A Delsarte–Yudin test of the axes through an eigenspace embedding of the Grassmann graph of 2-dimensional subspaces of GF(2)⁵ as a ground state of exp(−2r²) on ℝP²⁹

N = 155 undirected axes in ℝ³⁰ act as classical particles. Two at an angle θ have the distance r = sin θ. The energy E sums exp(−2r²) over all 11935 pairs, and E₀ is its minimum. The candidate is the axes through the vertices of the Grassmann graph of 2-dimensional subspaces of GF(2)⁵, which is distance-regular with intersection array {42, 24; 1, 9}, projected on the eigenspace 11 of its adjacency matrix and normalized.

Bounds are rounded outwards (lower ones down, upper ones up). Unlike other decimals, differences from a bound (also as percentages) use its printed value.

A vertex has 42, 112 others at graph distances 1, 2. The eigenvalue equation for the inner products t_i at distance i reads 42t₁ = 11, 1 + 17t₁ + 24t₂ = 11t₁, so they are 11/42, −3/28. Their squares sum to 31/6 over all vertices, which confirms the dimension 155/(31/6) = 30. For axes these inner products are squared.

With t = cos²θ, a pair has f(t) = exp(2t − 2). The zonal polynomials of ℝP²⁹ are P₁ = (30t − 1)/29, P₂ = (1088t² − 192t + 3)/899, P₃ = (15504t³ − 6120t² + 510t − 5)/9889, … Decimals are calculated from unrounded values, and then rounded.
t | partners n | f | P₁ | P₂ | P₃
9/784 | 112 | 0.1384784 | −257/11368 | 291/278516 | 7.2349×10⁻⁶
121/1764 | 42 | 0.1552355 | 311/8526 | −0.0056183 | 0.00062608
So E/N = ½ Σ n f = 11.01474. The candidate's structure factors S_k = 1 + Σ n P_k are S₁ = 0, S₂ = 236623/268569, S₃ = 1.0271, so it's a 1-design. Any configuration's S_k are sums of squares, and for h = Σ c_k P_k,
2E/N = 155c₀ − h(1) + Σ n (f − h) + Σ_(k≥1) c_k S_k.
A bound needs h ≤ f and c₁, c₂, … ≥ 0.

Interpolating f at its own 9/784, 9/784, 121/1764, 121/1764 gives Newton coefficients 0.1384784, 0.2769568, 0.2878105, 0.1955541, and h = 0.1452913 + 0.3146527 P₁ + 0.2868036 P₂ + 0.1247313 P₃. It proves E₀/N ≥ 10.8243, and misses the candidate by (c₂S₂ + c₃S₃)/2 ≈ 0.190.

With S₁ = 0 the 154 partners have the mean t = 25/924, so Jensen's inequality suggests a tangent nearby. At t = 1/37, f = 0.142852 and f′ = 0.2857041, so the tangent is h = 0.1446538 + 0.2761806 P₁. The slack f − h = (t − 1/37)² f⁽²⁾(ξ)/2 is nonnegative, like every derivative of f. Hence E₀/N ≥ (155c₀ − h(1))/2 ≈ (155 × 0.1446538 − 0.4208344)/2, and
11.0002 ≤ E₀/N ≤ 11.0148.

These bounds differ by 0.0146, which is 8.4% of the 0.173 saved over random positions. Of the slack, 26.4% comes from t = 9/784 and 73.6% from t = 121/1764.